Laser alignment of methyl dithioformate at 10 GW/cm²

Treat methyl dithioformate (SMILES CSC=S), with the dihedral S–C–S–C near 180°, as a rigid rotor with polarizabilities 16.66, 8.91 and 7.32 Å³ along its principal axes of inertia a, b and c (B3LYP/def2-SVPD), in a linearly polarized, nonresonant laser. With no angular momentum about the polarization, a state is a function of the polarization's direction n = (x, y, z) in that frame. In GHz, with L = −i n×∇ on the unit sphere, rounded rotational constants, a coupling of 0.3163 per Å³·GW/cm² and an isotropic shift dropped,

H = 20.3 L_x² + 2.05 L_y² + 1.89 L_z² − 29.5x² − 5y².

Ignoring nuclear spin, bound the ground level E, the distance δ to the lowest level that is odd under n → −n, and the alignment ⟨x²⟩. All claims are about this model, not about experiment.

Bounds, including derived ones, are rounded outwards (lower ones down, upper ones up). Percentages come from the printed numbers.

Write X = x², Y = y² and Z = z², so that X + Y + Z = 1. Since ‖(iL_x − w·yz)ψ‖² ≥ 0, L_x² ≥ w(Z − Y) − w²YZ for any real w, and cyclically for the other axes. The choices w = (−0.066, 3.1, −3.034) give

20.3 L_x² ≥ −1.3398(Z − Y) − 0.0884268YZ,
2.05 L_y² ≥ 6.355(X − Z) − 19.7005ZX,
1.89 L_z² ≥ −5.73426(Y − X) − 17.39774484XY,

so H ≥ U ≈ −17.411X − 9.394Y − 7.695Z − 0.088YZ − 19.701ZX − 17.398XY. A quadratic on a triangle is lowest at a corner, or at a stationary point of an edge or of the inside. The corners give −17.411, −9.394 and −7.695, and the stationary points −18.676 at (0.747, 0, 0.253), −18.675 at (0.73, 0.27, 0) and −18.676 at (0.741, 0.09, 0.169). Hence E ≥ −18.68, where the potential alone gives −29.5.

The table shows what each square is worth, with the other w's optimized again. If the w's add to zero, U is the local energy of the exponential of a quadratic form, as in Barta's method. Slack is the distance to the best upper bound below, −17.264118482, relative to the zero-point energy 12.2.

choice | bound | slack
all three free | −18.68 | 12%
sum zero: (−0.066, 3.1, −3.034) | −18.68 | 12%
without 20.3 L_x² | −18.70 | 12%
without 2.05 L_y² | −21.54 | 35%
without 1.89 L_z² | −21.30 | 33%

Here the third free parameter gains almost nothing over Barta's form.

From above, |x|² has ⟨x²⟩ = 5/7 and energy 3.94·4/3 − 29.5·5/7 − 5/7, so E ≤ −16.53, too high by 6.0% of the zero-point energy. To converge, keep the spherical harmonics of one parity up to degree J (Ritz's upper bound), and among the rest replace the potential by −29.5. That lowers H and leaves only degree J + 2 coupled, while higher degrees lie above 1.89(J + 4)(J + 5) − 29.5.

J (even, odd) | E | odd level | δ | time
0, 1 | [−24, −11] | [−18.7, −14.7] | [−8, 10] | 10 ms
2, 3 | [−17.46, −16.87] | [−16.913, −16.829] | [−0.05, 0.64] | 10 ms
4, 5 | [−17.2652, −17.2586] | [−16.89376, −16.89323] | [0.3648, 0.3720] | 10 ms
6, 7 | [−17.264121, −17.264097] | [−16.8936931, −16.8936919] | [0.370403, 0.370430] | 20 ms
8, 9 | [−17.264118518, −17.264118482] | [−16.893692973, −16.893692969] | [0.370425, 0.370426] | 20 ms

This passes the three squares at J = 2. Without the laser δ would be 3.94, so it is now 0.094 of that. E is concave in the coefficient 29.5 of −x², with slope −⟨x²⟩. It is at least −17.05199 at 29.2 and −17.47687 at 29.8, and at most −17.26411 midway. So (−17.05199 + 17.26411)/0.3 ≤ ⟨x²⟩ ≤ (−17.26411 + 17.47687)/0.3, and the a axis of methyl dithioformate has 0.7070 ≤ ⟨x²⟩ ≤ 0.7092. The last Ritz state has means (0.708, 0.147, 0.145) for (X, Y, Z), uncertified.

Gaps and ratios use the printed bounds unless stated. Intermediate decimals and uncertified values are each rounded from full precision.